Local-energy lower bounds in the S sector of charges −3, −1, +6 with masses 3, 1, 1

Particles 1, 2 and 3 have charges −3, −1, +6 and masses 3, 1, 1, and move in continuous space. With ħ = 1,
H = p₁²/6 + p₂²/2 + p₃²/2 − 18/r₁ − 6/r₂ + 3/r₁₂,
where r₁ and r₂ are measured from particle 3 and p₃ = −p₁ − p₂.
The S sector has L = 0 and even parity. Its continuum starts at E∞ = −121.5, the 1s energy of the pair (1, 3), whose reduced mass is 0.75. Bound the bottom E₁ of its spectrum from below without knowing any higher level, with gaps relative to the binding energy B = E∞ − E₁.

Bounds and the final range are rounded outwards (lower ends down, upper ends up). Gaps come from the printed numbers.

Barta's inequality. Take φ = exp(−S), which needn't be normalizable. Writing ψ = φf gives ⟨H⟩ = ∫ |φ|² Σᵢ|∇ᵢf|²/(2mᵢ) + ⟨Hφ/φ⟩, so E₁ is at least the infimum of the local energy Hφ/φ = V + Σᵢ(ΔᵢS − |∇ᵢS|²)/(2mᵢ). The poles of the potential V cancel if S's slope in each distance is exactly that pair's reduced mass times its attraction, here 0.75 × 18, 0.5 × 6 and −0.75 × 3. That gives S₀ = 13.5r₁ + 3r₂ − 2.25r₁₂ and, with θᵢ the angle at particle i,
Hφ/φ = −133.875 + 10.125 cos θ₁ + 6.75 cos θ₂ − 40.5 cos θ₃.
This is least on a straight line, since a stationary triangle would need all three cosines' coefficients to share a strict sign. With particle 1, 2 or 3 in the middle it is −177.75, −171 or −76.5, so E₁ ≥ −177.75. Dropping the repulsion and p₃² gives −504, which is worse. From above, 111 Hylleraas terms give E₁ ≤ −124.976, which sets the scale B ≈ 3.476.

Cubic corrections. Take S = S₀ + P/(ℓ² + r₁² + r₂²) with ℓ = 0.2, where the cubic P leaves those slopes unchanged wherever two particles meet. Hφ/φ is concave in P, so the best P solves a convex problem. Its terms were dropped one at a time, always the one least missed on a sample of triangles. The table admits them in the reverse order, and gives the best bound so far:
term added | E₁ ≥ | gap/B
r₁₂² | −177.75 | 15
r₂(r₁² − r₁₂²) | −171.1 | 13
r₁³ | −156.5 | 9.1
[r₁r₂(r₁ + r₂ − r₁₂) + r₁₂(r₁² + r₂²)/2] | −149.1 | 6.9
r₁(r₂² − r₁₂²) | −148.2 | 6.7
r₂³ | −147 | 6.3
r₁₂³ | −139 | 4.0
r₁² | −137.5 | 3.6
r₂² | −135.9 | 3.1
r₁₂(r₁² − r₂²) | −135.6 | 3.1
With all the terms, ℓ = 0.06 gives −143.1, ℓ = 0.5 gives −140.8 and ℓ = 1 gives −152.

Certificates. Clearing denominators turns Hφ/φ − E into a polynomial of degree 11, and its Bernstein coefficients are checked to be nonnegative on boxes of size and shape that cover all triangles, however large. With P's coefficients rounded, which can cost a little,
P = 0.57r₁₂² − 0.98r₁³ − 0.86r₂(r₁² − r₁₂²) proves E₁ ≥ −156.7;
P = 0.41r₁₂² − 3.7r₁³ − 0.28r₂³ − 0.86r₁(r₂² − r₁₂²) − r₂(r₁² − r₁₂²) + 1.4[r₁r₂(r₁ + r₂ − r₁₂) + r₁₂(r₁² + r₂²)/2] proves E₁ ≥ −148;
P = 0.36r₁² + 0.11r₂² + 0.36r₁₂² − 4.5r₁³ − 1.5r₂³ − 1.2r₁₂³ − 2.3r₁(r₂² − r₁₂²) − 2.7r₂(r₁² − r₁₂²) + 3.4[r₁r₂(r₁ + r₂ − r₁₂) + r₁₂(r₁² + r₂²)/2] proves E₁ ≥ −136.2. On a few triangles, the local energy of S₀ compares as follows with that for the last P, whose three parts use the unrounded slopes:
r₁, r₂, r₁₂ | Hφ/φ for S₀ | S's three slopes | V | terms linear in S | quadratic term | Hφ/φ
0.07, 0.14, 0.14 | −136 | 13.5, 2.77, 0.688 | −279 | 291 | −140 | −128
0.07, 0.14, 0.21 | −77 | 13.6, 3.06, 1.27 | −286 | 295 | −101 | −92
0.14, 0.07, 0.07 | −171 | 11.6, 3.36, −0.504 | −171.4 | 198.7 | −140.5 | −113.2
0.14, 0.21, 0.28 | −111 | 12.1, 2.27, 1.85 | −146 | 121 | −107 | −132
0.21, 0.28, 0.35 | −122 | 11.1, 2.11, 1.98 | −99 | 75 | −96 | −120
0.28, 0.35, 0.07 | −178 | 11.6, 2.94, −1.16 | −39 | 53 | −134 | −120
0.35, 0.14, 0.28 | −153 | 8.72, 3.94, 1.36 | −83.57 | 100.45 | −91.74 | −74.86
0.42, 0.56, 0.7 | −122 | 10.2, 2.04, 1.98 | −49 | 33 | −83 | −99

What holds the cubic bound down at ℓ = 0.2. The dual optimum (uncertified) is a distribution over the triangles where Hφ/φ is least. Each row merges nearby triangles and shows the heaviest:
weight | r₁, r₂, r₁₂
45% | 0.107, 0.296, 0.352
16% | infinitely large, as 1.00 : 1.00 : ≈ 0 (flat)
13% | 0.0859, 0.0859, ≈ 0 (flat)
10% | 0.089, 0.216, 0.198
7% | ≈ 0, 0.250, 0.250 (flat)
7% | infinitely large, as ≈ 0 : 1.00 : 1.00 (flat)
2% | all others

Higher degrees. Take S = S₀ + P/(ℓ² + r₁² + r₂²)ⁿ, with P of degree 2n + 1 and ℓ from a coarse scan:
n | coefficients | ℓ | E₁ ≥ | gap/B | seconds
1 | 10 | 0.2 | −135.6 | 3.1 | 2
2 | 40 | 0.2 | −125.832 | 0.25 | 10
3 | 98 | 0.1 | −125.111 | 0.039 | 70
So −125.111 ≤ E₁ ≤ −124.976. The binding energy lies between 3.476 and 3.611.